Gap of a valence-bond solid of spins 2 and 1

An infinite chain repeats the sites A, B, C, D, of spins 2, 1, 1, 2. H = Σhᵢ has 3P(3) on AB, 2P(2) on BC, 3P(3) on CD and P(2) + P(3) + P(4) on DA, where P(J) projects two neighbours on total spin J. Bound the bulk gap Δ.

All bounds are rounded outwards (lower ones down, upper ones up). The percentage width comes from the printed bounds, as does the percentage after “at least”, which is rounded down.

The ground state Ω has n = 1, 1, 1, 3 spin-½ singlets on AB, BC, CD, DA, which caps J at 2, 1, 2, 1, and is unique by the AKLT argument. With x = Sᵢ·Sᵢ₊₁:
AB, CD: J = 1, 2, 3 has x = −3, −1, 2, so h = (x + 3)(x + 1)/5
BC: J = 0, 1, 2 has x = −2, −1, 1, so h = (x + 2)(x + 1)/3
DA: J = 0, 1, 2, 3, 4 has x = −6, −5, −3, 0, 4, so h = (x + 6)(x + 5)(x − 2)(x − 3)/180

Upper bounds. The single mode ΣuᵢSᵢᶻΩ is orthogonal to Ω. Sᵢᶻ raises a bond's total spin J by at most 1, so the bond costs K|uᵢ − uᵢ₊₁|², with K the product of the top J's probability, the mean squared matrix element and the first penalty. Correlations are ⟨SᵢᶻSⱼᶻ⟩ = (Sᵢ+1)(Sⱼ+1)/3 times −n/(n+2) for each bond between.
bond | J: probability | squared element | K | −n/(n+2)
AB | 1: 1/2, 2: 1/2 | 2 → 3: 14/45 | 7/15 | −1/3
BC | 0: 1/3, 1: 2/3 | 1 → 2: 5/18 | 10/27 | −1/3
CD | 1: 1/2, 2: 1/2 | 2 → 3: 14/45 | 7/15 | −1/3
DA | 0: 2/5, 1: 3/5 | 1 → 2: 7/6 | 7/10 | −3/5
For uᵢ = (−1)ⁱ a cell has energy 1082/135 and squared norm 182/11, so Δ ≤ 0.485. Multiplying uᵢ by 3, 1, 1, 3 on A, B, C, D changes these to 5618/135 and 1030/11, so Δ ≤ 0.445. Optimizing a plane wave that alters Ω's matrix-product tensors on 1, 2, 3, 4 sites (14, 48, 152, 698 parameters, 4 s) gives Δ ≤ 0.430, 0.4003, 0.3984, 0.3979 at a phase per cell of 0. On 3 sites, waves with Sᶻ = 0, 1, 2 give 0.3984, 0.3984, 0.911.

On three sites the penalized spins of the two bonds overlap by 6j symbols. The lowest sectors of h₁ + h₂ with several states in which both bonds can be penalized:
sites | total spin | bond spins | overlaps | least nonzero level
ABC | 2 | 3 × 2 | [[1/√15]] | 5E² − 25E + 28 = 0, E = (25 − √65)/10
ABC | 3 | 3 × 2 | [[√3/3]] | 1
CDA | 1 | 3 × 2 | [[1/√15]] | 5E² − 20E + 14 = 0, E = (10 − √30)/5
CDA | 2 | 3 × 2,3 | [[√10/5,1/5]] | (E − 1)(25E² − 100E + 42) = 0, E = (10 − √58)/5
CDA | 3 | 3 × 2,3,4 | [[2√210/35,√30/10,1/√70]] | 1
CDA | 4 | 3 × 3,4 | [[√30/6,√6/6]] | 1
BCD has the same least levels as ABC.
DAB has the same least levels as CDA.
Over all sectors, listed or not, the nonzero levels are at least 1 on ABC and BCD; 0.4768 on CDA and DAB. As H² ≥ Σ(hᵢ + hᵢ₊₁)² − Σhᵢ², and h² is at most its largest weight times h, H² ≥ γH holds with γ, set by AB, equal to 0.4768 + 1 − 3, which is not positive.

Lower bounds. Let εₘ be the least nonzero level of m consecutive terms with open ends. Terms more than 1 apart commute, so their products are ≥ 0, and ‖h‖ ≤ 3. Squaring the block and adding its translates, as Knabe did, then gives Δ ≥ (mεₘ − 3)/(m − 1), which no length below makes positive. Gosset and Mozgunov's weights j(m + 1 − j) on the terms give (28/27)(ε₆ − 9/28) at m = 6. More flexibly, a semidefinite program makes Σᵢⱼhᵢhⱼ/(m − |i − j|) − γΣhᵢ/m + Y⊗1 − 1⊗Y ≥ 0 on the block, where Y acts on the excited states of m − 1 terms, within each total spin. Over all translates Y cancels and only distant products are missing, so H² ≥ γH and Δ ≥ γ.
m | largest matrix | εₘ ≥ | its total spin and sites | Gosset–Mozgunov | unknowns in Y | γ | seconds
2 | 3 | 0.4768 | 2, CDA | none | 6 | fails (≈ −0.45) | 0.04
3 | 9 | 0.3935 | 2, CDAB | none | 56 | 0.296 | 0.2
4 | 33 | 0.4053 | 1, BCDAB | none | 515 | 0.380 | 0.7
5 | 135 | 0.4041 | 3, ABCDAB | none | 6024 | 0.3957 | 45
6 | 382 | 0.4050 | 2, CDABCDA | 0.0866 | – | not run | 0.9

What mattered at m = 4. Each version of that inequality is limited by a worst block state (uncertified), whose products at distance 0, 1, … add up to about the best γ, in units of its energy. With Y = 0 it has 9, 41, 41, 9% of its energy on successive terms (averaged over degenerate states), whereas Y forces equal shares, on average over where the block starts.
version | % of its energy in the leading parts of h | products by distance | γ
Y = 0 | DA(2): 68, AB(3): 12, CD(3): 12, BC(2): 6, the rest: 2 | 1.537, −1.563, 0.143, 0.003 | 0.119
no products beyond distance 1 | DA(2): 53, BC(2): 17, AB(3): 14, CD(3): 14, the rest: 2 | 1.7403, −1.6792 | 0.0611
full | DA(2): 69, AB(3): 11, CD(3): 11, BC(2): 9, the rest: <1 | 1.515, −1.261, 0.122, 0.004 | 0.380

So 0.3957 ≤ Δ ≤ 0.3979, a width of 0.55% of the upper bound. The bound from the best explicit u above is too high by at least 11%.